Three-index conditions on a few orbitals: decapentaene (C₁₀H₁₂), (8e, 8o)

The model geometry is planar C2h, with these bond lengths in Å: C1–C2, C9–C10 1.33; C2–C3, C8–C9 1.43; C3–C4, C7–C8 1.35; C4–C5, C6–C7 1.42; C5–C6 1.35; C1–H1, C10–H12 1.08; C1–H2, C10–H11 1.08; C2–H3, C9–H10 1.08; C3–H4, C8–H9 1.08; C4–H5, C7–H8 1.08; C5–H6, C6–H7 1.08. Angles: C6–C5–C4 124°, C3–C4–C5 124°, C2–C3–C4 124°, C1–C2–C3 124°, H6–C5–C4 117°, H5–C4–C5 117°, H4–C3–C4 120°, H3–C2–C3 116°, H1–C1–C2 121°, H2–C1–C2 122°. Dihedrals: C6–C5–C4–C3 180°, C7–C6–C5–C4 180°, C2–C3–C4–C5 180°, C1–C2–C3–C4 180°, H1–C1–C2–C3 0°. H is the Coulomb Hamiltonian of 8 electrons in the 8 natural orbitals of a ¹Ag CASSCF/6-31G solution, with 32 inner orbitals (14 ag, 2 bg, 2 au, 14 bu) kept full. This finite model is defined by its integrals in double precision, and its lower bounds say nothing about the continuum.

Orbitals (C2h labels; main atomic weights):
1 (ag): σ(C5–C6); C5/C6 2s 40%, C5/C6 2p 38%
2 (bu): σ(C5–H6, C6–H7); C5/C6 2p 46%, H6/H7 1s 38%
3 (ag): σ(C–C, C–H); C5/C6 2p 68%, H6/H7 1s 31%
4 (au): π(C5–C6); C5/C6 2p 93%
5 (bg): π*(C5–C6); C5/C6 2p 91%
6 (bu): σ*(C–C, C–H); C5/C6 2s 46%, H6/H7 1s 37%
7 (ag): σ*(C5–H6, C6–H7); H6/H7 1s 48%, C5/C6 2p 33%
8 (bu): σ*(C5–C6); C5/C6 2p 65%, H6/H7 1s 23%

The determinant Φ with occupations |22220000⟩ lies at −385.4423 hartree. E is H's lowest singlet eigenvalue, in millihartree (mEh) from there, and −E will be called the correlation energy. On which orbitals must T1 and T2′ be imposed to mend the DQG lower bound?

Energy bounds are rounded outwards (lower ones down, upper ones up). The gaps and percentages that follow come from the printed numbers.

⟨H⟩ is linear in the one- and two-electron density matrices (the moments), so its minimum under conditions that every state obeys is a lower bound, here certified in interval arithmetic. The minimizing moments are called the optimum. With annihilators a, occupations n = a†a and their total N, ⟨B†B⟩ ≥ 0 for any linear combination B of monomials aa (D), a†a† (Q) or a†a (G). For aaa (T1) or a†aa (T2), the three-electron terms cancel in ⟨B†B + BB†⟩ ≥ 0. T2′ is ⟨B†B + CC†⟩ ≥ 0, where C is of type a†aa and B adds single annihilators to it. The moments are spin-invariant, and obey the sum rules ⟨X(N − 8)⟩ = ⟨XS_z⟩ = 0 for X = 1 or a†a.

Full CI (480 ¹Ag functions) gives a state Ψ with the leading weights |22220000⟩ 0.938, |22202000⟩ 0.026, |22111001⟩ 0.0043, |12211100⟩ 0.0039, |21120011⟩ 0.0029, |21120110⟩ 0.0028 and occupations 1.984, 1.981, 1.977, 1.932, 0.068, 0.021, 0.019, 0.018. Ψ proves E ≤ −94.163 and is numerically exact, so a lower bound's gap to that is its own slack. DQG gives E ≥ −104.06 in 0.1 s, a gap of 9.897 mEh, or 11% of the correlation energy.

Restricted to k orbitals, T1 and T2′ are matrices with one row for each operator, or k(2k² − k + 1) spin-adapted rows. The DQG optimum, with (uncertified) occupations 1.980, 1.978, 1.976, 1.923, 0.078, 0.022, 0.022, 0.021, violates them by over 10⁻⁵ on 0 of the 28 pairs, 23 of the 56 triples and 59 of the 70 quadruples of orbitals. An eigenvalue is the least value of a condition's mean square over B with coefficients of norm 1. Each line below adds the conditions on one of the most violated sets to DQG, or on all sets of a size at once, as separate matrices.
orbitals | rows | lowest eigenvalue | E ≥ | DQG gap closed
{6,7,8} | 48 | −0.0024 | −103.99 | 0.7%
{3,6,8} | 48 | −0.0019 | −104.03 | 0.3%
{1,3,6} | 48 | −0.0015 | −104.04 | 0.2%
{3,4,5,8} | 116 | −0.0043 | −103.55 | 5.2%
{2,4,5,7} | 116 | −0.0041 | −103.69 | 3.7%
{1,3,6,8} | 116 | −0.0040 | −103.05 | 10%
{3,4,5,6} | 116 | −0.0032 | −103.89 | 1.7%
all pairs | 392 | – | −104.06 | 0%
all triples | 2688 | – | −103.85 | 2.1%
all quadruples | 8120 | – | −101.74 | 23%

Now grow the best of those quadruples, 1 [σ(C5–C6)], 3 [σ(C–C, C–H)], 6 [σ*(C–C, C–H)] and 8 [σ*(C5–C6)], by adding each time the orbital that exposes the lowest eigenvalue. The DQG optimum violates T1 on the set. Take B₁ = a₈↑a₁↓a₁↑, B₂ = a₆↑a₃↑a₁↓ and B₃ = a₆↓a₃↑a₁↑ (braces are anticommutators).
rounded mean of | Ψ | DQG
{B₁†, B₁} = n₁↑n₁↓n₈↑ + (1−n₁↑)(1−n₁↓)(1−n₈↑) = 1 − n₁↑ − n₁↓ − n₈↑ + n₁↑n₁↓ + n₁↑n₈↑ + n₁↓n₈↑ | 0.00812 | 0.00839
{B₂†, B₂} = n₁↓n₃↑n₆↑ + (1−n₁↓)(1−n₃↑)(1−n₆↑) | 0.00659 | 0.00284
{B₃†, B₃} = n₁↑n₃↑n₆↓ + (1−n₁↑)(1−n₃↑)(1−n₆↓) | 0.00500 | 0.00187
{B₁†, B₂} = −[n₁↓ + (1−n₁↓)]a†₁↑a†₈↑a₆↑a₃↑ = −a†₁↑a†₈↑a₆↑a₃↑ | 0.00449 | 0.00427
{B₁†, B₃} = [n₁↑ + (1−n₁↑)]a†₁↓a†₈↑a₆↓a₃↑ = a†₁↓a†₈↑a₆↓a₃↑ | −0.00179 | −0.00180
{B₂†, B₃} = [n₃↑ + (1−n₃↑)]a†₁↓a†₆↑a₆↓a₁↑ = a†₁↓a†₆↑a₆↓a₁↑ | −0.00109 | 0.00065
For B = 2B₁ − 3B₂ + 2B₃, the last column gives ⟨B†B + BB†⟩ = 4×0.00839 + 9×0.00284 + 4×0.00187 − 12×0.00427 − 8×0.00180 − 12×0.00065 = −0.00684, against 0.05667 in Ψ.
The DQG optimum violates T2′ on the set. Take B₁ = a†₃↓a₈↑a₁↑, B₂ = a†₃↓a₆↑a₃↑ and B₃ = a†₃↓a₈↑a₃↑.
rounded mean of | Ψ | DQG
{B₁†, B₁} = n₁↑(1−n₃↓)n₈↑ + (1−n₁↑)n₃↓(1−n₈↑) = n₃↓ − n₁↑n₃↓ + n₁↑n₈↑ − n₃↓n₈↑ | 0.0082 | 0.0087
{B₂†, B₂} = n₃↑(1−n₃↓)n₆↑ + (1−n₃↑)n₃↓(1−n₆↑) | 0.0073 | 0.0032
{B₃†, B₃} = n₃↑(1−n₃↓)n₈↑ + (1−n₃↑)n₃↓(1−n₈↑) | 0.0049 | 0.0018
{B₁†, B₂} = [(1−n₃↓) + n₃↓]a†₁↑a†₈↑a₆↑a₃↑ = a†₁↑a†₈↑a₆↑a₃↑ | −0.0045 | −0.0043
{B₁†, B₃} = [(1−n₃↓)n₈↑ − n₃↓(1−n₈↑)]a†₁↑a₃↑ = −(n₃↓ − n₈↑)a†₁↑a₃↑ | −0.0014 | −0.0008
{B₂†, B₃} = [n₃↑(1−n₃↓) − (1−n₃↑)n₃↓]a†₆↑a₈↑ = (n₃↑ − n₃↓)a†₆↑a₈↑ | −0.0011 | −0.0017
For B = B₁ + 2B₂ + 2B₃, the last column gives ⟨B†B + BB†⟩ = 0.0087 + 4×0.0032 + 4×0.0018 − 4×0.0043 − 4×0.0008 − 8×0.0017 = −0.0053, against 0.0246 in Ψ. With 116 rows on {1,3,6,8} (0.2 s), E ≥ −103.05: 10% of the DQG gap is closed.

Adding orbital 2, 4, 5 or 7 would expose an eigenvalue of −0.0020, −0.0015, −0.0019 or −0.0023, so 7 [σ*(C5–H6, C6–H7)] is next. The previous optimum violates T1 on the enlarged set. Take B₁ = a₇↑a₆↑a₃↑, B₂ = a₇↑a₆↑a₁↑ and B₃ = a₈↑a₇↑a₃↑.
rounded mean of | Ψ | optimum
{B₁†, B₁} = n₃↑n₆↑n₇↑ + (1−n₃↑)(1−n₆↑)(1−n₇↑) = 1 − n₃↑ − n₆↑ − n₇↑ + n₃↑n₆↑ + n₃↑n₇↑ + n₆↑n₇↑ | 0.00581 | 0.00505
{B₂†, B₂} = n₁↑n₆↑n₇↑ + (1−n₁↑)(1−n₆↑)(1−n₇↑) | 0.00250 | 0.00420
{B₃†, B₃} = n₃↑n₇↑n₈↑ + (1−n₃↑)(1−n₇↑)(1−n₈↑) | 0.00240 | 0.00080
{B₁†, B₂} = [n₆↑n₇↑ − (1−n₆↑)(1−n₇↑)]a†₃↑a₁↑ = −(1 − n₆↑ − n₇↑)a†₃↑a₁↑ | 0.00196 | 0.00266
{B₁†, B₃} = −[n₃↑n₇↑ − (1−n₃↑)(1−n₇↑)]a†₆↑a₈↑ = (1 − n₃↑ − n₇↑)a†₆↑a₈↑ | −0.00004 | 0.00030
{B₂†, B₃} = −[n₇↑ + (1−n₇↑)]a†₁↑a†₆↑a₈↑a₃↑ = −a†₁↑a†₆↑a₈↑a₃↑ | 0.00136 | 0.00190
For B = B₁ − 2B₂ + 3B₃, the last column gives ⟨B†B + BB†⟩ = 0.00505 + 4×0.00420 + 9×0.00080 − 4×0.00266 + 6×0.00030 − 12×0.00190 = −0.00259, against 0.01301 in Ψ.
The previous optimum violates T2′ on the enlarged set. Take B₁ = a†₆↓a₈↑a₇↑, B₂ = a†₈↓a₈↑a₇↑ and B₃ = a†₇↓a₈↑a₆↑.
rounded mean of | Ψ | optimum
{B₁†, B₁} = (1−n₆↓)n₇↑n₈↑ + n₆↓(1−n₇↑)(1−n₈↑) = n₆↓ − n₆↓n₇↑ − n₆↓n₈↑ + n₇↑n₈↑ | 0.00628 | 0.00509
{B₂†, B₂} = n₇↑n₈↑(1−n₈↓) + (1−n₇↑)(1−n₈↑)n₈↓ | 0.00450 | 0.00432
{B₃†, B₃} = n₆↑(1−n₇↓)n₈↑ + (1−n₆↑)n₇↓(1−n₈↑) | 0.00485 | 0.00372
{B₁†, B₂} = −[n₇↑n₈↑ − (1−n₇↑)(1−n₈↑)]a†₈↓a₆↓ = (1 − n₇↑ − n₈↑)a†₈↓a₆↓ | 0.00149 | 0.00287
{B₁†, B₃} = −[n₈↑ + (1−n₈↑)]a†₇↑a†₇↓a₆↓a₆↑ = −a†₇↑a†₇↓a₆↓a₆↑ | −0.00308 | −0.00350
{B₂†, B₃} = −[n₈↑ + (1−n₈↑)]a†₇↑a†₇↓a₈↓a₆↑ = −a†₇↑a†₇↓a₈↓a₆↑ | 0.00156 | 0.00100
For B = B₁ − B₂ + B₃, the last column gives ⟨B†B + BB†⟩ = 0.00509 + 0.00432 + 0.00372 − 2×0.00287 − 2×0.00350 − 2×0.00100 = −0.00161, against 0.00337 in Ψ. With 230 rows on {1,3,6,7,8} (0.4 s), E ≥ −102.65: 14% of the DQG gap is closed.

Adding orbital 2, 4 or 5 would expose an eigenvalue of −0.0045, −0.0028 or −0.0029, so 2 [σ(C5–H6, C6–H7)] is next. The previous optimum violates T1 on the enlarged set. Take B₁ = a₆↑a₃↑a₂↑ and B₂ = a₇↑a₃↑a₁↑.
rounded mean of | Ψ | optimum
{B₁†, B₁} = n₂↑n₃↑n₆↑ + (1−n₂↑)(1−n₃↑)(1−n₆↑) = 1 − n₂↑ − n₃↑ − n₆↑ + n₂↑n₃↑ + n₂↑n₆↑ + n₃↑n₆↑ | 0.0050 | 0.0040
{B₂†, B₂} = n₁↑n₃↑n₇↑ + (1−n₁↑)(1−n₃↑)(1−n₇↑) | 0.0046 | 0.0026
{B₁†, B₂} = [n₃↑ + (1−n₃↑)]a†₂↑a†₆↑a₇↑a₁↑ = a†₂↑a†₆↑a₇↑a₁↑ | −0.0039 | −0.0042
In the last column the cross term's size exceeds the Cauchy–Schwarz limit √(0.0040×0.0026) = 0.0032. For B = B₁ + B₂, ⟨B†B + BB†⟩ = 0.0040 + 0.0026 − 2×0.0042 = −0.0018, against 0.0018 in Ψ.
The previous optimum violates T2′ on the enlarged set. Take B₁ = a†₁↓a₃↑a₂↑, B₂ = a†₃↓a₃↑a₂↑ and B₃ = a†₂↓a₃↑a₁↑.
rounded mean of | Ψ | optimum
{B₁†, B₁} = (1−n₁↓)n₂↑n₃↑ + n₁↓(1−n₂↑)(1−n₃↑) = n₁↓ − n₁↓n₂↑ − n₁↓n₃↑ + n₂↑n₃↑ | 0.00507 | 0.00581
{B₂†, B₂} = n₂↑n₃↑(1−n₃↓) + (1−n₂↑)(1−n₃↑)n₃↓ | 0.00444 | 0.00349
{B₃†, B₃} = n₁↑(1−n₂↓)n₃↑ + (1−n₁↑)n₂↓(1−n₃↑) | 0.00506 | 0.00272
{B₁†, B₂} = −[n₂↑n₃↑ − (1−n₂↑)(1−n₃↑)]a†₃↓a₁↓ = (1 − n₂↑ − n₃↑)a†₃↓a₁↓ | 0.00213 | 0.00248
{B₁†, B₃} = −[n₃↑ + (1−n₃↑)]a†₂↑a†₂↓a₁↓a₁↑ = −a†₂↑a†₂↓a₁↓a₁↑ | −0.00194 | −0.00299
{B₂†, B₃} = −[n₃↑ + (1−n₃↑)]a†₂↑a†₂↓a₃↓a₁↑ = −a†₂↑a†₂↓a₃↓a₁↑ | 0.00144 | 0.00128
For B = B₁ − B₂ + B₃, the last column gives ⟨B†B + BB†⟩ = 0.00581 + 0.00349 + 0.00272 − 2×0.00248 − 2×0.00299 − 2×0.00128 = −0.00148, against 0.00355 in Ψ. With 402 rows on {1,2,3,6,7,8} (0.9 s), E ≥ −99.34: 48% of the DQG gap is closed.

Adding orbital 4 or 5 would expose an eigenvalue of −0.0013 or −0.0018, so 5 [π*(C5–C6)] is next. With 644 rows on {1,2,3,5,6,7,8} (1.2 s), E ≥ −98.41: 57% of the DQG gap is closed.

Orbital 4 [π(C5–C6)] comes last. With 968 rows on {1,2,3,4,5,6,7,8} (2.4 s), E ≥ −94.415: 97% of the DQG gap is closed, and 0.252 mEh (0.27% of the correlation energy) is left.

Leaving one orbital out loses part of the full gain, from DQG to T1 and T2′ on all orbitals:
orbital | occupation in Ψ | E ≥ | share of the full gain lost
1 [σ(C5–C6)] | 1.984 | −100.01 | 58%
2 [σ(C5–H6, C6–H7)] | 1.981 | −99.49 | 53%
3 [σ(C–C, C–H)] | 1.977 | −99.86 | 56%
4 [π(C5–C6)] | 1.932 | −98.41 | 41%
5 [π*(C5–C6)] | 0.068 | −98.42 | 42%
6 [σ*(C–C, C–H)] | 0.021 | −100.62 | 64%
7 [σ*(C5–H6, C6–H7)] | 0.019 | −99.06 | 48%
8 [σ*(C5–C6)] | 0.018 | −99.45 | 52%

So 7 of the 8 orbitals, with 67% of the rows, bring 59% of what all 8 gain.